Raising a lower bound with dressed operators: one N–H σ bond and one N–O σ bond of nitroxyl with its N–O bond stretched to 1.35 Å

Nitroxyl (HNO, SMILES N=O), with its N–O bond stretched from 1.20 to 1.35 Å. Bond lengths in Å: N–H 1.06. We keep 4 electrons in 4 localized RHF/cc-pVDZ orbitals, and freeze the other 12. Filled in the mean field: 1 = σ(N–H), 2 = σ(N–O). Empty: 3 = σ*(N–O), 4 = σ*(N–H).

Let a_p and b_p remove an up and a down electron from orbital p, and E_pq = a_p†a_q + b_p†b_q. Then H = Σ h_pq E_pq + ½ Σ (pq|rs) (E_pq E_rs − δ_qr E_ps) is defined by these rounded integrals, with h_pq = h_qp and (pq|rs) = (qp|rs) = (rs|pq). Any others are set to zero. That can drop small repulsion integrals, apart from their mean field, which we add to h. With that and the rounding, this H is only a model of the active space. Energies are in millihartree.
h11 = −2593, h22 = −2785, h33 = −1731, h44 = −1559, h12 = −206, h13 = −75, h14 = −282, h23 = −185, h24 = −26, h34 = −41
(11|11) = 785, (11|22) = 469, (11|33) = 483, (11|44) = 670, (22|22) = 827, (22|33) = 743, (22|44) = 432, (33|33) = 727, (33|44) = 446, (44|44) = 641
(12|12) = 20, (13|13) = 26, (14|14) = 168, (23|23) = 207, (24|24) = 16, (34|34) = 22
(11|12) = 14, (11|13) = 7, (11|14) = 64, (11|23) = 120, (11|24) = 28, (11|34) = 3, (22|12) = 35, (22|13) = 39, (22|14) = 114, (22|23) = −33, (22|24) = −11, (22|34) = 7, (33|12) = 24, (33|13) = 26, (33|14) = 126, (33|23) = −20, (33|24) = −14, (33|34) = −2, (44|12) = 3, (44|14) = 15, (44|23) = 105, (44|24) = 21, (44|34) = −3
(12|13) = 21, (12|14) = 18, (12|23) = 10, (12|24) = 11, (12|34) = 15, (13|14) = 8, (13|23) = −2, (13|24) = 13, (13|34) = 20, (14|23) = 54, (14|24) = −11, (14|34) = −10, (23|24) = 8, (23|34) = −14, (24|34) = 16

E₀ is the lowest energy of this finite-basis H for 4 electrons with total spin 0. ⟨H⟩ is linear in the moments γ_pq = ⟨E_pq⟩ and Γ(pq|rs) = ⟨E_pq E_rs⟩ − δ_qr γ_ps, the spin-free one- and two-electron reduced density matrices (RDMs). As H is real, we can take the state to be real, with γ_pq = γ_qp and Γ(pq|rs) = Γ(rs|pq) = Γ(qp|sr). Minimizing ⟨H⟩ over all values of the moments that meet a chosen set of necessary conditions is a semidefinite program, and gives a lower bound (the variational 2-RDM method, or bootstrap).

Our operators are the excitations E_pq, the triplet excitations M_pq = √6 b_p†a_q, the singlet pairs S_pq = b_q a_p + b_p a_q, the triplet pairs T_pq = √6 a_q a_p, the hole pairs S† and T†, and c_p = √2 a_p and c†. The square roots only clear fractions. Averaging a state over all directions of its spin leaves γ and Γ unchanged, so we always do so, for trial states too. Then γ and Γ determine the averages of our operators' products, through ⟨a_p†a_q⟩ = γ_pq/2, ⟨a_p†b_r†b_s a_q⟩ = [2Γ(pq|rs) + Γ(ps|rq)]/6 and ⟨a_p†a_r†a_s a_q⟩ = [Γ(pq|rs) − Γ(ps|rq)]/6, and the same with a and b exchanged.

The N-representability conditions that we impose are:
- Sum rules, two for the number of electrons and one for the total spin: Σ γ_pp = 4, Σ_r Γ(pq|rr) = 3γ_pq and Σ_r Γ(pr|rq) = 0.
- The square O†O has ⟨O†O⟩ ≥ 0 for every real combination O of the operators in a chosen basis, so that their moment matrix ⟨A†B⟩ is positive semidefinite. It has a block for each type of operator, and the constant 1 counts as type E. Complete blocks give the P (S, T), Q (S†, T†) and G (E, M) conditions.

For a cubic operator O, the three-body terms cancel in the anticommutator {O†, O} = O†O + OO†, which we take as its square. So ⟨{O†, O}⟩ ≥ 0 is one more condition on the same moments (Erdahl). Cubic operators in the basis get blocks of their own, with entries ⟨{A†, B}⟩. The blocks Ec and Ma hold the products E_pq c_r (spin 1/2) and M_pq a_r (spin 3/2), and if complete they give the T2 condition. Sc and Ta hold S_pq c_r (spin 1/2) and T_pq a_r (spin 3/2), and give T1. Not all are independent, as S_pq c_r + S_qr c_p + S_rp c_q = 0.

This H is small enough to diagonalize, so we do that first. To make a trial state, we take the main kets of the exact lowest state, and optimize and round their amplitudes. This trial state, which we don't normalize, gives an upper bound. In its kets, pq creates the singlet pair a_p†b_q† + a_q†b_p†, and pp creates a_p†b_p†.
ψ = 1000|11 22⟩ − 100|11 33⟩ − 94|22 44⟩ − 13|12 44⟩ − 13|14 23⟩ − 10|22 33⟩ + 10|33 44⟩ + 9|12 34⟩ − 8|12 33⟩ − 6|11 44⟩ − 4|11 34⟩ − 4|22 34⟩ − 3|14 22⟩ − 2|11 24⟩ + 2|13 44⟩ + 2|24 33⟩ − |23 44⟩
Its energy is U ≈ −7348.790, and its correlation energy, counted from its first ket, is 41. The orbitals hold 1.98, 1.98, 0.02 and 0.02 electrons. By the gap we mean U minus the lower bound, and by a gain or loss a rise or fall of the lower bound. We also use E₀ to judge our progress and decide when to stop.

We start with every linear and quadratic operator in the basis. The bound is then −7349.683.

The solver's cost grows with the size of the moment matrix, so here we add dressed operators: fixed combinations of up to 7 terms, each of which takes only one row. To find candidates, we take the matrix that each cubic block would have if it were complete, as 1 − θ times its value at the minimizer plus θ times its value in ψ. We search it for small submatrices with a negative eigenvalue, and round the lowest eigenvectors of the most promising. There are three ways to use each: imposing only its own square, adding it to the basis as one operator, so that it can mix with the others in its block, and adding each of its terms separately. Each way includes the one before. At each step we try each candidate as one operator, and keep the one that gains most. Afterwards we compare the three ways for the winner and a random sample of the others. Choices are made before rounding, and ties or very near ties are broken arbitrarily. Gains, losses and computed bounds follow from the rounded gaps, so a very small gain or loss shows as zero. Moments, matrix entries, weights and other diagnostics are each rounded from unrounded values, so they can disagree in the last digits, or show as zero when small. Numbers are computed in floating point unless they are called proved. Proved bounds are rounded outwards, and the windows between them come from the printed numbers, as do percentages. By the minimizer we mean the optimal moments, taken near their analytic centre if they aren't unique.

The dual solution is a certificate: it writes ⟨H⟩ as the bound plus nonnegative terms, such as weighted squares. A term's slack is its value in ψ, so the slacks add up to the gap and show where the bound, or ψ, falls short. In a tight certificate, an operator's square can therefore have a large weight only if the operator nearly annihilates ψ. A certificate's split into squares isn't unique, so squares that we quote in different places can come from different splits. If a square averages to −v at the minimizer, forcing it up to zero should raise the bound by about kv²/2, where k is its stiffness. A new operator often gains more than that, since it allows other squares too. One extra solve gives the stiffness of every square: 1/k = gᵀ(∇²Φ)⁻¹g, where g is the gradient of that average with respect to the independent moments, and Φ = −μ Σ log det is the interior-point solver's barrier, summed over the blocks and scalar inequalities, at the central path's point with μ = gap/200.

Step 1. The gap is 0.893. We try 14 candidates, and show 4.
Terms with most slack, taking at most one from each block: the square of E22 + 0.98 E33 + 0.31 E12 − 2 + … with weight 409 has 0.28; the square of M11 + 0.84 M44 − 0.52 M23 + 0.3 M14 + … with weight 101 has 0.18.
The minimizer has Γ(34|43) = −0.0013 (0.0003 in ψ; coefficient 22 in ⟨H⟩, counting every term with this moment) and Γ(12|34) = −0.0146 (−0.0115 in ψ; coefficient 30 in ⟨H⟩). For A = S34c1 and B = S44c2,
⟨{A†, A}⟩ = 4 − 2γ11 − 2γ33 − 2γ44 + Γ(11|33) + Γ(11|44) + 2Γ(33|44) + 2Γ(34|43) = 0.0031
⟨{A†, B}⟩ = 2Γ(12|34) = −0.029, ⟨{B†, B}⟩ = 8 − 4γ22 − 8γ44 + 4Γ(22|44) + 4Γ(44|44) = 0.14
So O = A + 0.2B has ⟨{O†, O}⟩ = −0.0029, against 0.00086 in ψ.
θ | O | ⟨{O†, O}⟩ | in ψ | k | kv²/2 | gain from its square | as one operator | as separate terms
0.7 | M11a2 + M32a3 − 0.5 M31a4 | −0.0064 | 0.00025 | 6300 | 0.13 | 0.145 | 0.145 | 0.161
0 | M32a3 − 0.4 M31a4 − 0.2 M41a3 | −0.0036 | 0.00075 | 75000 | 0.49 | 0.353 | 0.353 | 0.492
0 | S34c1 − 0.9 S13c4 − 0.5 S33c2 + 0.3 S44c2 | −0.010 | 0.0025 | 8500 | 0.43 | 0.304 | 0.304 | 0.495
0 | S34c1 + 0.2 S44c2 | −0.0029 | 0.00086 | 20000 | 0.084 | 0.070 | 0.070 | 0.072
We keep M32a3 − 0.4 M31a4 − 0.2 M41a3. Since M41a3 takes an electron from the nearly empty σ*(N–O), and its adjoint puts an electron into the nearly full σ(N–H), both nearly annihilate ψ, and its square averages to only 0.11 there.

Step 2. The gap is 0.540. We try 14 candidates, and show 6.
Slack in each block or other part of the certificate, leaving out any that rounds to zero: E 0.25, M 0.06, S 0.04, S† 0.02, T 0.03, T† 0.03, Ma 0.11.
The minimizer has Γ(13|42) = −0.0010 (−0.0003 in ψ; coefficient 26 in ⟨H⟩) and Γ(33|33) = 0.0207 (0.0202 in ψ). For A = M12a3 and B = M33a4,
⟨{A†, A}⟩ = 3γ11 − 2Γ(11|22) − 2Γ(11|33) − Γ(12|21) − Γ(13|31) + Γ(22|33) − Γ(23|32) = 0.0009
⟨{A†, B}⟩ = Γ(12|43) + 2Γ(13|42) = −0.0029, ⟨{B†, B}⟩ = 3γ33 − 3Γ(33|33) − Γ(33|44) − 2Γ(34|43) = 0.0023
So O = A + 0.8B has ⟨{O†, O}⟩ = −0.0023, against 0.00041 in ψ.
θ | O | ⟨{O†, O}⟩ | in ψ | k | kv²/2 | gain from its square | as one operator | as separate terms
0 | M12a3 + 0.8 M33a4 | −0.0023 | 0.00041 | 8000 | 0.021 | 0.013 | 0.013 | 0.027
0.7 | M12a3 + 0.7 M33a4 − 0.4 M11a4 − 0.04 M41a3 | −0.0028 | 0.00016 | 9600 | 0.038 | 0.046 | 0.046 | 0.152
0.7 | S12c3 − S23c1 − 0.7 S24c3 − 0.4 S44c1 + 0.3 S22c4 − 0.16 S11c3 − 0.03 S44c3 | −0.0069 | 0.00055 | 1600 | 0.038 | 0.032 | 0.032 | 0.202
0.7 | S24c3 + 0.5 S44c1 + 0.03 S11c3 + 0.004 S11c2 | −0.0018 | 0.00012 | 16000 | 0.026 | 0.043 | 0.043 | 0.053
0 | S24c1 + 0.8 S22c3 | −0.0021 | 0.00058 | 13000 | 0.029 | 0.034 | 0.034 | 0.035
0 | S13c2 + 0.8 S11c4 | −0.0020 | 0.00056 | 13000 | 0.026 | 0.034 | 0.034 | 0.034
We keep M12a3 + 0.7 M33a4 − 0.4 M11a4 − 0.04 M41a3. Since M12a3 puts an electron into the nearly full σ(N–H), and its adjoint puts an electron into the nearly full σ(N–O), both nearly annihilate ψ, and its square averages to only 0.0010 there.

Step 3. The gap is 0.494. We try 14 candidates, and show 5.
Terms with most slack: the square of E23 − 0.91 E22 − 0.9 E33 + 1.81 + … with weight 248 has 0.12; the square of M32a3 − 0.4 M31a4 − 0.2 M41a3 + … with weight 148 has 0.11; the square of M14 + 0.94 M44 + 0.78 M11 − 0.15 M23 + … with weight 22 has 0.041.
The minimizer has Γ(12|42) = −0.0006 (0.0000 in ψ; coefficient 22 in ⟨H⟩) and Γ(44|44) = 0.0188 (0.0183 in ψ). For A = M42a4, B = M21a4 and C = M41a3,
⟨{A†, A}⟩ = 3γ44 − Γ(22|44) − 2Γ(24|42) − 3Γ(44|44) = 0.0048
⟨{A†, B}⟩ = −3Γ(12|42) = 0.0018, ⟨{B†, B}⟩ = 3γ22 − 2Γ(11|22) + Γ(11|44) − Γ(12|21) − Γ(14|41) − 2Γ(22|44) − Γ(24|42) = 0.0011
⟨{A†, C}⟩ = Γ(12|34) − Γ(14|32) = −0.0241, ⟨{B†, C}⟩ = −3Γ(24|34) = 0.001, ⟨{C†, C}⟩ = 3γ44 + Γ(11|33) − 2Γ(11|44) − Γ(13|31) − Γ(14|41) − 2Γ(33|44) − Γ(34|43) = 0.112
So O = A − 0.7B + 0.2C has ⟨{O†, O}⟩ = −0.0026, against 0.0010 in ψ.
θ | O | ⟨{O†, O}⟩ | in ψ | k | kv²/2 | gain from its square | as one operator | as separate terms
0 | E21c4 + 0.3 E34c4 − 0.1 E12c4 − 0.1 E43c4 + 0.02 E41c1 | −0.0010 | 0.0011 | 30000 | 0.015 | 0.014 | 0.014 | 0.017
0 | M42a4 − 0.7 M21a4 + 0.2 M41a3 | −0.0026 | 0.0010 | 3100 | 0.010 | 0.007 | 0.034 | 0.095
0.7 | M21a4 − 0.9 M42a4 − 0.6 M31a4 − 0.5 M11a2 + 0.4 M11a3 − 0.3 M41a3 + 0.1 M12a4 | −0.0087 | 0.00068 | 770 | 0.029 | 0.016 | 0.081 | 0.192
0 | M31a3 + 0.8 M42a3 + 0.3 M32a4 | −0.0030 | 0.00021 | 20000 | 0.090 | 0.095 | 0.100 | 0.138
0.7 | S22c3 + 0.9 S14c3 + 0.7 S33c2 − 0.7 S34c1 + 0.6 S14c2 − 0.3 S44c2 − 0.2 S11c3 | −0.013 | 0.0009 | 490 | 0.041 | 0.029 | 0.029 | 0.165
We keep M31a3 + 0.8 M42a3 + 0.3 M32a4.

Step 4. The gap is 0.394. We try 14 candidates, and show 6.
The minimizer has Γ(22|44) = 0.0361 (0.0368 in ψ). For A = M21a2 and B = M41a4,
⟨{A†, A}⟩ = 3γ22 − Γ(11|22) − 2Γ(12|21) − 3Γ(22|22) = 0.0007
⟨{A†, B}⟩ = −Γ(22|44) − 2Γ(24|42) = 0.0023, ⟨{B†, B}⟩ = 3γ44 − Γ(11|44) − 2Γ(14|41) − 3Γ(44|44) = 0.0013
So O = A − 0.9B has ⟨{O†, O}⟩ = −0.0024, against 0.00061 in ψ.
θ | O | ⟨{O†, O}⟩ | in ψ | k | kv²/2 | gain from its square | as one operator | as separate terms
0.7 | E42c4 + 0.48 E44c2 − 0.23 E24c1 − 0.07 E43c1 + 0.04 E41c3 − 0.04 E43c3 | −0.0014 | 0.00030 | 13000 | 0.013 | 0.012 | 0.012 | 0.013
0.7 | E42c4 + 0.5 E44c2 − 0.3 E24c1 − 0.07 E43c1 + 0.03 E41c3 | −0.0014 | 0.00037 | 11000 | 0.011 | 0.010 | 0.010 | 0.011
0 | M21a2 − 0.9 M41a4 | −0.0024 | 0.00061 | 2500 | 0.007 | 0.007 | 0.048 | 0.054
0.7 | M21a2 − 0.7 M41a4 − 0.3 M43a4 − 0.06 M32a4 | −0.0023 | 0.00007 | 3200 | 0.008 | 0.008 | 0.045 | 0.096
0 | S14c3 + 0.8 S22c3 − 0.6 S12c3 − 0.6 S13c4 − 0.2 S22c4 − 0.2 S44c2 | −0.0079 | 0.0026 | 520 | 0.016 | 0.010 | 0.010 | 0.017
0 | S24c3 − 0.3 S11c4 | −0.0012 | 0.00033 | 15000 | 0.011 | 0.010 | 0.010 | 0.010
We keep M21a2 − 0.9 M41a4.

Step 5. The gap is 0.346. We try 13 candidates, and show 5.
Terms with most slack: the square of E23 − 0.51 E22 − 0.5 E33 + 1.01 + … with weight 369 has 0.10; the square of M32a3 − 0.98 M31a3 − 0.79 M42a3 − 0.66 M21a2 + … with weight 41 has 0.041; the square of S44 + 0.61 S33 + 0.1 S11 − 0.09 S34 + … with weight 103 has 0.025.
The minimizer has γ24 = −0.014 (−0.004 in ψ; coefficient −52 in ⟨H⟩). For A = S13c4 and B = S23c1,
⟨{A†, A}⟩ = 4 − 2γ11 − 2γ33 − 2γ44 + 2Γ(11|33) + Γ(11|44) + 2Γ(13|31) + Γ(33|44) = −0.0003
⟨{A†, B}⟩ = γ24 + Γ(12|41) − Γ(23|34) − Γ(24|33) = −0.0016, ⟨{B†, B}⟩ = 4 − 2γ11 − 2γ22 − 2γ33 + Γ(11|22) + Γ(11|33) + 2Γ(22|33) + 2Γ(23|32) = 0.005
So O = A + 0.3B has ⟨{O†, O}⟩ = −0.00081, against 0.00053 in ψ.
θ | O | ⟨{O†, O}⟩ | in ψ | k | kv²/2 | gain from its square | as one operator | as separate terms
0 | M32a3 − 0.8 M33a4 − 0.8 M42a4 + 0.5 M43a4 − 0.3 M41a3 + 0.02 M23a4 | −0.0048 | 0.0023 | 2900 | 0.033 | 0.030 | 0.052 | 0.120
0.7 | M33a4 − 0.9 M32a3 + 0.8 M42a4 + 0.3 M41a3 − 0.1 M21a3 + 0.1 M32a4 − 0.02 M23a4 | −0.0042 | 0.00033 | 3600 | 0.032 | 0.030 | 0.034 | 0.171
0.7 | S13c2 − 0.9 S23c1 + 0.2 S34c1 + 0.17 S22c4 | −0.0018 | 0.00012 | 16000 | 0.026 | 0.023 | 0.023 | 0.026
0 | S13c4 + 0.06 S22c4 | −0.00084 | 0.00052 | 67000 | 0.024 | 0.023 | 0.023 | 0.027
0 | S13c4 + 0.3 S23c1 | −0.00081 | 0.00053 | 47000 | 0.015 | 0.017 | 0.017 | 0.021
We keep M32a3 − 0.8 M33a4 − 0.8 M42a4 + 0.5 M43a4 − 0.3 M41a3 + 0.02 M23a4.

Step 6. The gap is 0.294. We try 14 candidates, and show 6.
Slack by part: E 0.170, M 0.006, S 0.028, S† 0.009, T 0.015, T† 0.015, Ma 0.051.
The minimizer has Γ(13|22) = −0.015 (0.000 in ψ; coefficient 78 in ⟨H⟩). For A = S13c4, B = S23c4, C = S14c2 and D = S33c1,
⟨{A†, A}⟩ = 4 − 2γ11 − 2γ33 − 2γ44 + 2Γ(11|33) + Γ(11|44) + 2Γ(13|31) + Γ(33|44) = −0.00002
⟨{A†, B}⟩ = −2γ12 + 2Γ(12|33) + Γ(12|44) + 2Γ(13|32) = −0.00017, ⟨{B†, B}⟩ = 4 − 2γ22 − 2γ33 − 2γ44 + 2Γ(22|33) + Γ(22|44) + 2Γ(23|32) + Γ(33|44) = 0.00459
⟨{A†, C}⟩ = γ23 − Γ(11|23) − Γ(12|31) + Γ(24|43) = 0.0008, ⟨{B†, C}⟩ = γ13 − Γ(12|23) − Γ(13|22) − Γ(13|44) − Γ(14|43) = 0.0004, ⟨{C†, C}⟩ = 4 − 2γ11 − 2γ22 − 2γ44 + Γ(11|22) + 2Γ(11|44) + 2Γ(14|41) + Γ(22|44) = 0.0050
⟨{A†, D}⟩ = 2γ34 + 2Γ(13|41) − 2Γ(33|34) = 0.0002, ⟨{B†, D}⟩ = 2Γ(14|32) = 0.0260, ⟨{C†, D}⟩ = −2Γ(23|43) = −0.0024, ⟨{D†, D}⟩ = 8 − 4γ11 − 8γ33 + 4Γ(11|33) + 4Γ(33|33) = 0.150
So O = A + 0.9B − 0.3C − 0.15D has ⟨{O†, O}⟩ = −0.00078, against 0.00065 in ψ.
θ | O | ⟨{O†, O}⟩ | in ψ | k | kv²/2 | gain from its square | as one operator | as separate terms
0 | M11a2 + M32a3 − 0.9 M12a3 + 0.5 M22a3 − 0.02 M31a2 | −0.0028 | 0.0013 | 2600 | 0.010 | 0.012 | 0.022 | 0.091
0.7 | M31a3 − 0.8 M11a2 − 0.7 M41a4 + 0.3 M32a4 + 0.02 M13a4 | −0.0012 | 0.00004 | 32000 | 0.023 | 0.032 | 0.055 | 0.082
0 | M32a3 + 0.9 M11a2 − 0.8 M12a3 − 0.6 M22a4 − 0.3 M21a3 | −0.0027 | 0.0012 | 2000 | 0.007 | 0.009 | 0.021 | 0.068
0 | S13c4 + 0.6 S12c3 − 0.6 S22c3 − 0.6 S23c1 − 0.5 S11c4 + 0.3 S22c4 − 0.01 S44c3 | −0.0030 | 0.00071 | 3300 | 0.015 | 0.018 | 0.018 | 0.037
0 | S13c4 − 0.6 S11c4 − 0.6 S23c1 + 0.2 S22c4 | −0.0014 | 0.00036 | 8100 | 0.008 | 0.010 | 0.010 | 0.012
0 | S13c4 + 0.9 S23c4 − 0.3 S14c2 − 0.15 S33c1 | −0.00078 | 0.00065 | 26000 | 0.008 | 0.007 | 0.007 | 0.011
We keep M31a3 − 0.8 M11a2 − 0.7 M41a4 + 0.3 M32a4 + 0.02 M13a4. To see why M11a2 and M13a4 go together, note that (M11a2)†|14 23⟩ = −(M13a4)†|11 22⟩. These kets have amplitudes −13 and 1000 in ψ, so they cancel in the adjoint of M11a2 − 0.013 M13a4. Its square averages to 0.0011 in ψ, against 0.0021 for M11a2 alone.

Step 7. The gap is 0.239. We try 13 candidates, and show 6.
Terms with most slack: the square of E23 − 0.66 E22 − 0.64 E33 + 1.31 + … with weight 195 has 0.07; the square of M32a3 + 0.94 M12a3 − 0.84 M21a2 + 0.65 M41a4 + … with weight 30 has 0.029.
The minimizer has γ24 = −0.0067 (−0.0040 in ψ; coefficient −52 in ⟨H⟩). For A = S22c3, B = S23c4, C = S33c1 and D = S11c3,
⟨{A†, A}⟩ = 8 − 8γ22 − 4γ33 + 4Γ(22|22) + 4Γ(22|33) = 0.0015
⟨{A†, B}⟩ = 2γ24 − 2Γ(22|24) + 2Γ(23|34) = 0.00002, ⟨{B†, B}⟩ = 4 − 2γ22 − 2γ33 − 2γ44 + 2Γ(22|33) + Γ(22|44) + 2Γ(23|32) + Γ(33|44) = 0.0047
⟨{A†, C}⟩ = −4Γ(12|32) = 0.0056, ⟨{B†, C}⟩ = 2Γ(14|32) = 0.0259, ⟨{C†, C}⟩ = 8 − 4γ11 − 8γ33 + 4Γ(11|33) + 4Γ(33|33) = 0.149
⟨{A†, D}⟩ = 4Γ(12|12) = 0.0143, ⟨{B†, D}⟩ = −2Γ(12|14) = 0.0016, ⟨{C†, D}⟩ = 4γ13 − 4Γ(11|13) − 4Γ(13|33) = 0.000, ⟨{D†, D}⟩ = 8 − 8γ11 − 4γ33 + 4Γ(11|11) + 4Γ(11|33) = 0.15
So O = A + 0.9B − 0.2C − 0.1D has ⟨{O†, O}⟩ = −0.0019, against 0.00068 in ψ.
θ | O | ⟨{O†, O}⟩ | in ψ | k | kv²/2 | gain from its square | as one operator | as separate terms
0 | M32a3 + 0.9 M11a2 + 0.8 M33a4 − 0.7 M22a4 + 0.4 M42a3 − 0.3 M21a3 | −0.0043 | 0.0014 | 2000 | 0.018 | 0.018 | 0.027 | 0.096
0 | M11a2 + M32a3 − 0.8 M22a4 − 0.3 M21a3 | −0.0023 | 0.0023 | 2300 | 0.006 | 0.006 | 0.023 | 0.072
0.7 | M22a4 − 0.8 M32a3 − 0.7 M11a2 + 0.7 M21a4 + 0.3 M21a3 − 0.02 M41a2 − 0.01 M31a2 | −0.0033 | 0.00024 | 2600 | 0.014 | 0.014 | 0.045 | 0.123
0.7 | M33a4 + 0.8 M11a2 + 0.8 M32a3 − 0.3 M22a4 − 0.22 M21a3 | −0.0024 | 0.00038 | 5900 | 0.017 | 0.019 | 0.034 | 0.091
0 | M11a2 + M32a3 − 0.7 M22a4 + 0.7 M33a4 − 0.3 M21a3 | −0.0036 | 0.0011 | 2300 | 0.015 | 0.015 | 0.029 | 0.091
0 | S22c3 + 0.9 S23c4 − 0.2 S33c1 − 0.1 S11c3 | −0.0019 | 0.00068 | 7200 | 0.013 | 0.014 | 0.014 | 0.015
We keep M22a4 − 0.8 M32a3 − 0.7 M11a2 + 0.7 M21a4 + 0.3 M21a3 − 0.02 M41a2 − 0.01 M31a2.

Step 8. The gap is 0.194. We try 14 candidates, and show 4.
The minimizer has Γ(11|13) = −0.010 (0.000 in ψ; coefficient 14 in ⟨H⟩) and γ13 = −0.009 (0.000 in ψ; coefficient −150 in ⟨H⟩). For A = M11a2, B = M32a3, C = M12a3 and D = M11a3,
⟨{A†, A}⟩ = 3γ11 − 3Γ(11|11) − Γ(11|22) − 2Γ(12|21) = 0.00150
⟨{A†, B}⟩ = Γ(11|33) + 2Γ(13|31) = −0.00142, ⟨{B†, B}⟩ = 3γ33 − Γ(22|33) − 2Γ(23|32) − 3Γ(33|33) = 0.0015
⟨{A†, C}⟩ = 3Γ(11|13) + Γ(12|23) − Γ(13|22) = −0.00063, ⟨{B†, C}⟩ = 3γ13 − Γ(12|23) − 2Γ(13|22) − 3Γ(13|33) = −0.00026, ⟨{C†, C}⟩ = 3γ11 − 2Γ(11|22) − 2Γ(11|33) − Γ(12|21) − Γ(13|31) + Γ(22|33) − Γ(23|32) = 0.0009
⟨{A†, D}⟩ = −Γ(11|23) − 2Γ(12|31) = 0.0010, ⟨{B†, D}⟩ = −Γ(11|23) − 2Γ(12|31) = 0.0010, ⟨{C†, D}⟩ = −3Γ(11|12) + Γ(12|33) − Γ(13|32) = 0.0002, ⟨{D†, D}⟩ = 3γ11 − 3Γ(11|11) − Γ(11|33) − 2Γ(13|31) = 0.0069
So O = A + 0.9B + 0.6C − 0.3D has ⟨{O†, O}⟩ = −0.0011, against 0.00083 in ψ.
θ | O | ⟨{O†, O}⟩ | in ψ | k | kv²/2 | gain from its square | as one operator | as separate terms
0 | M11a3 − M32a3 − 0.9 M11a2 − 0.7 M22a3 + 0.3 M12a4 − 0.2 M21a3 + 0.04 M31a2 | −0.0054 | 0.00073 | 2500 | 0.036 | 0.027 | 0.031 | 0.103
0 | M11a2 + 0.9 M32a3 + 0.6 M12a3 + 0.5 M22a3 | −0.0014 | 0.00070 | 16000 | 0.016 | 0.012 | 0.029 | 0.052
0 | M11a2 + 0.9 M32a3 + 0.6 M12a3 − 0.3 M11a3 | −0.0011 | 0.00083 | 19000 | 0.011 | 0.010 | 0.040 | 0.059
0 | S13c4 + 0.4 S11c4 − 0.2 S14c2 | −0.00042 | 0.00033 | 140000 | 0.012 | 0.010 | 0.010 | 0.011
We keep M11a2 + 0.9 M32a3 + 0.6 M12a3 − 0.3 M11a3.

Step 9. The gap is 0.154. We try 10 candidates, and show 5.
Terms with most slack: the square of E23 + 0.89 E14 − 0.41 E22 + 0.82 + … with weight 172 has 0.051; the square of M12a3 + 0.97 M31a3 + 0.76 M32a3 − 0.52 M21a2 + … with weight 34 has 0.027; the square of S44 + 0.1 S11 + 0.06 S33 − 0.06 S34 + … with weight 278 has 0.012.
The minimizer has Γ(22|24) = −0.0065 (−0.0040 in ψ; coefficient −22 in ⟨H⟩) and γ24 = −0.0062 (−0.0040 in ψ; coefficient −52 in ⟨H⟩). For A = M21a2, B = M21a4 and C = M41a4,
⟨{A†, A}⟩ = 3γ22 − Γ(11|22) − 2Γ(12|21) − 3Γ(22|22) = 0.0014
⟨{A†, B}⟩ = Γ(11|24) − Γ(12|41) − 3Γ(22|24) = 0.00110, ⟨{B†, B}⟩ = 3γ22 − 2Γ(11|22) + Γ(11|44) − Γ(12|21) − Γ(14|41) − 2Γ(22|44) − Γ(24|42) = 0.0010
⟨{A†, C}⟩ = −Γ(22|44) − 2Γ(24|42) = 0.00131, ⟨{B†, C}⟩ = 3γ24 − 2Γ(11|24) − Γ(12|41) − 3Γ(24|44) = −0.0002, ⟨{C†, C}⟩ = 3γ44 − Γ(11|44) − 2Γ(14|41) − 3Γ(44|44) = 0.0013
So O = A − 0.8B − 0.8C has ⟨{O†, O}⟩ = −0.0012, against 0.00063 in ψ.
θ | O | ⟨{O†, O}⟩ | in ψ | k | kv²/2 | gain from its square | as one operator | as separate terms
0 | E24c1 + 0.09 E14c2 + 0.08 E12c4 + 0.03 E33c4 − 0.012 E41c1 − 0.006 E21c2 − 0.005 E24c3 | −0.000035 | 0.00042 | 270000 | <0.001 | 0.000 | 0.000 | 0.000
0 | M21a2 − M21a4 − 0.7 M41a4 + 0.6 M11a3 + 0.5 M22a4 + 0.02 M31a2 − 0.02 M41a2 | −0.0026 | 0.00062 | 4100 | 0.014 | 0.009 | 0.021 | 0.070
0 | M21a2 − 0.8 M21a4 − 0.8 M41a4 | −0.0012 | 0.00063 | 6900 | 0.005 | 0.003 | 0.014 | 0.020
0.7 | S22c3 + S24c3 − 0.6 S23c4 − 0.1 S11c3 + 0.1 S33c1 − 0.005 S44c3 − 0.004 S33c4 | −0.0019 | 0.00017 | 5200 | 0.009 | 0.005 | 0.005 | 0.012
0.7 | S24c3 − 0.5 S23c4 + 0.4 S22c3 + 0.1 S33c1 | −0.00062 | 0.000057 | 26000 | 0.005 | 0.003 | 0.003 | 0.004
We keep M21a2 − M21a4 − 0.7 M41a4 + 0.6 M11a3 + 0.5 M22a4 + 0.02 M31a2 − 0.02 M41a2. Note that M11a3|14 23⟩ = −M41a2|11 22⟩ and M11a3|12 34⟩ = M41a2|11 22⟩. In ψ, |14 23⟩, |12 34⟩ and |11 22⟩ have amplitudes −13, 9 and 1000, so they cancel in M11a3 − 0.022 M41a2. Its square averages to 0.0042 in ψ, against 0.0071 for M11a3 alone.

Step 10. The gap is 0.133. We try 11 candidates, and show 5.
Slack by part: E 0.046, M 0.009, S 0.017, S† 0.003, T 0.005, T† 0.005, Ma 0.048.
θ | O | ⟨{O†, O}⟩ | in ψ | k | kv²/2 | gain from its square | as one operator | as separate terms
0 | M41a4 − 0.8 M21a4 − 0.7 M43a4 − 0.6 M21a2 − 0.4 M11a3 − 0.3 M12a4 − 0.01 M13a4 | −0.0010 | 0.00026 | 10000 | 0.005 | 0.006 | 0.013 | 0.049
0 | M21a4 − 0.8 M41a4 + 0.5 M11a3 + 0.5 M21a2 + 0.2 M12a4 | −0.00048 | 0.00033 | 21000 | 0.002 | 0.003 | 0.009 | 0.027
0.7 | M41a4 − 0.8 M43a4 − 0.3 M21a4 − 0.15 M12a4 − 0.1 M32a4 − 0.05 M41a3 − 0.012 M13a4 | −0.00053 | 0.000014 | 53000 | 0.007 | 0.007 | 0.017 | 0.060
0.7 | S24c3 − 0.8 S22c3 − 0.5 S14c2 + 0.3 S44c1 + 0.2 S11c3 + 0.003 S44c3 | −0.00060 | 0.000011 | 35000 | 0.006 | 0.007 | 0.007 | 0.016
0 | S11c4 + 0.5 S13c4 − 0.4 S12c3 + 0.2 S12c4 − 0.14 S22c4 | −0.00035 | 0.00012 | 130000 | 0.008 | 0.008 | 0.008 | 0.010
We keep M41a4 − 0.8 M43a4 − 0.3 M21a4 − 0.15 M12a4 − 0.1 M32a4 − 0.05 M41a3 − 0.012 M13a4.

Step 11. The gap is 0.116. We try 12 candidates, and show 4.
The minimizer has γ24 = −0.0018 (−0.0040 in ψ; coefficient −52 in ⟨H⟩). For A = S22c3, B = S24c3, C = S12c4 and D = S11c3,
⟨{A†, A}⟩ = 8 − 8γ22 − 4γ33 + 4Γ(22|22) + 4Γ(22|33) = 0.00128
⟨{A†, B}⟩ = −4γ24 + 4Γ(22|24) + 2Γ(24|33) = −0.00036, ⟨{B†, B}⟩ = 4 − 2γ22 − 2γ33 − 2γ44 + Γ(22|33) + 2Γ(22|44) + 2Γ(24|42) + Γ(33|44) = 0.00011
⟨{A†, C}⟩ = 2Γ(12|43) = −0.00134, ⟨{B†, C}⟩ = γ13 − Γ(12|23) − Γ(13|22) + Γ(14|43) = 0.00032, ⟨{C†, C}⟩ = 4 − 2γ11 − 2γ22 − 2γ44 + 2Γ(11|22) + Γ(11|44) + 2Γ(12|21) + Γ(22|44) = 0.0051
⟨{A†, D}⟩ = 4Γ(12|12) = 0.01306, ⟨{B†, D}⟩ = 4Γ(12|14) = −0.0022, ⟨{C†, D}⟩ = 2Γ(12|34) = −0.0220, ⟨{D†, D}⟩ = 8 − 8γ11 − 4γ33 + 4Γ(11|11) + 4Γ(11|33) = 0.149
So O = A + 0.7B − 0.3C − 0.12D has ⟨{O†, O}⟩ = −0.00024, against 0.00010 in ψ.
θ | O | ⟨{O†, O}⟩ | in ψ | k | kv²/2 | gain from its square | as one operator | as separate terms
0 | M22a3 − 0.8 M31a3 − 0.5 M42a3 − 0.2 M32a4 + 0.16 M21a3 − 0.1 M12a4 − 0.02 M31a2 | −0.00042 | 0.00017 | 34000 | 0.003 | 0.003 | 0.013 | 0.044
0 | M22a3 − 0.7 M11a3 − 0.3 M42a3 − 0.25 M12a4 + 0.24 M21a3 − 0.04 M31a2 | −0.00023 | 0.000094 | 100000 | 0.003 | 0.003 | 0.017 | 0.044
0.7 | S11c4 + S13c4 + 0.2 S12c4 + 0.1 S33c2 − 0.08 S22c4 − 0.006 S44c3 | −0.00042 | 0.000047 | 75000 | 0.007 | 0.006 | 0.006 | 0.008
0 | S22c3 + 0.7 S24c3 − 0.3 S12c4 − 0.12 S11c3 | −0.00024 | 0.00010 | 240000 | 0.007 | 0.006 | 0.006 | 0.006
We keep M22a3 − 0.7 M11a3 − 0.3 M42a3 − 0.25 M12a4 + 0.24 M21a3 − 0.04 M31a2.

Step 12. The gap is 0.099. We try 12 candidates, and show 6.
Terms with most slack: the square of E23 + 0.97 E14 + 0.19 E24 + 0.24 + … with weight 154 has 0.038; the square of M21a4 − 0.84 M21a2 + 0.73 M31a3 − 0.6 M11a3 + … with weight 37 has 0.014.
For A = S22c3, B = S14c2, C = S11c3 and D = S44c1,
⟨{A†, A}⟩ = 8 − 8γ22 − 4γ33 + 4Γ(22|22) + 4Γ(22|33) = 0.001224
⟨{A†, B}⟩ = −2Γ(12|43) − 2Γ(13|42) = 0.001904, ⟨{B†, B}⟩ = 4 − 2γ11 − 2γ22 − 2γ44 + Γ(11|22) + 2Γ(11|44) + 2Γ(14|41) + Γ(22|44) = 0.00512
⟨{A†, C}⟩ = 4Γ(12|12) = 0.01293, ⟨{B†, C}⟩ = 2Γ(14|32) = 0.02574, ⟨{C†, C}⟩ = 8 − 8γ11 − 4γ33 + 4Γ(11|11) + 4Γ(11|33) = 0.1481
⟨{A†, D}⟩ = 0, ⟨{B†, D}⟩ = 2γ24 + 2Γ(12|41) − 2Γ(24|44) = −0.00018, ⟨{C†, D}⟩ = −4Γ(14|34) = −0.0021, ⟨{D†, D}⟩ = 8 − 4γ11 − 8γ44 + 4Γ(11|44) + 4Γ(44|44) = 0.0028
So O = A + 0.5B − 0.17C − 0.1D has ⟨{O†, O}⟩ = −0.00011, against 0.000074 in ψ.
θ | O | ⟨{O†, O}⟩ | in ψ | k | kv²/2 | gain from its square | as one operator | as separate terms
0 | M33a4 − 0.6 M12a3 − 0.5 M11a4 − 0.5 M22a4 − 0.26 M21a3 − 0.2 M21a2 | −0.00025 | 0.000087 | 210000 | 0.007 | 0.006 | 0.017 | 0.033
0.7 | M33a4 − 0.7 M12a3 − 0.6 M22a4 − 0.4 M11a4 − 0.3 M21a3 − 0.2 M41a4 | −0.00024 | 0.000025 | 190000 | 0.005 | 0.005 | 0.021 | 0.033
0.7 | M33a4 − 0.5 M12a3 − 0.2 M21a3 − 0.1 M22a4 − 0.1 M41a4 | −0.00012 | 0.000008 | 860000 | 0.006 | 0.006 | 0.021 | 0.033
0 | S44c1 − 0.5 S14c3 + 0.4 S13c4 + 0.16 S44c2 − 0.09 S33c1 + 0.02 S11c2 | −0.00019 | 0.00012 | 130000 | 0.002 | 0.003 | 0.003 | 0.007
0.7 | S44c1 − 0.46 S14c3 − 0.2 S13c2 + 0.15 S44c2 − 0.09 S33c1 + 0.019 S11c2 | −0.00016 | 0.000022 | 280000 | 0.004 | 0.004 | 0.004 | 0.007
0 | S22c3 + 0.5 S14c2 − 0.17 S11c3 − 0.1 S44c1 | −0.00011 | 0.000074 | 700000 | 0.004 | 0.004 | 0.004 | 0.004
We keep M33a4 − 0.7 M12a3 − 0.6 M22a4 − 0.4 M11a4 − 0.3 M21a3 − 0.2 M41a4.

With 12 dressed operators, the bound is −7348.868 and the gap is 0.078. We stop here, because the gap meets our target of 0.081. We did try 4 more candidates, which would have gained up to 0.005, but we leave them out. The operators' squares alone would leave a gap of 0.322, and their separate terms (24 operators) would leave 0.061.
For comparison, a greedy search with up to 12 plain operators picks these, with the gap after each: M31a4, M32a3 and M41a3 → 0.401; M21a3 → 0.352; M12a3 and M33a4 → 0.310; M13a4, M31a3 and M32a4 → 0.247; M23a4 → 0.177; M21a4 → 0.147; M43a4 → 0.131.

Completing every cubic block would leave a gap of 0.020.

The sum-of-squares certificate for the conditions that we chose, rounded to rational numbers and verified in exact arithmetic, proves E₀ ≥ −7348.868. These are some of its main squares:
weight | operator | slack
298 | S44 − 0.17 S34 + 0.09 S11 − 0.03 S12 + … | 0.005
169 | S33 − 0.34 S34 + 0.1 S22 + 0.07 S23 + … | 0.008
168 | E23 + 0.88 E14 + 0.18 E24 + 0.15 + … | 0.035
138 | M23 + 0.28 M13 + 0.16 M14 + 0.16 M24 + … | 0.009
57 | S11† + 0.63 S12† + 0.55 S22† + 0.14 S14† + … | 0.002
73 | M21a4 − 0.63 M43a4 − 0.5 M32a3 − 0.44 M11a3 + … | 0.006
Note that S33|11 33⟩ = S22|11 22⟩. These kets have amplitudes −100 and 1000 in ψ, so they cancel in S33 + 0.1 S22. Its square averages to 0.00093 in ψ, against 0.040 for S33 alone.

With the trial state, we have proved −7348.868 ≤ E₀ ≤ −7348.789, a window of 0.079, or 0.19% of ψ's correlation energy. Our earlier diagonalization gave E₀ ≈ −7348.810, so the lower bound is off by 0.058 and the upper by 0.021.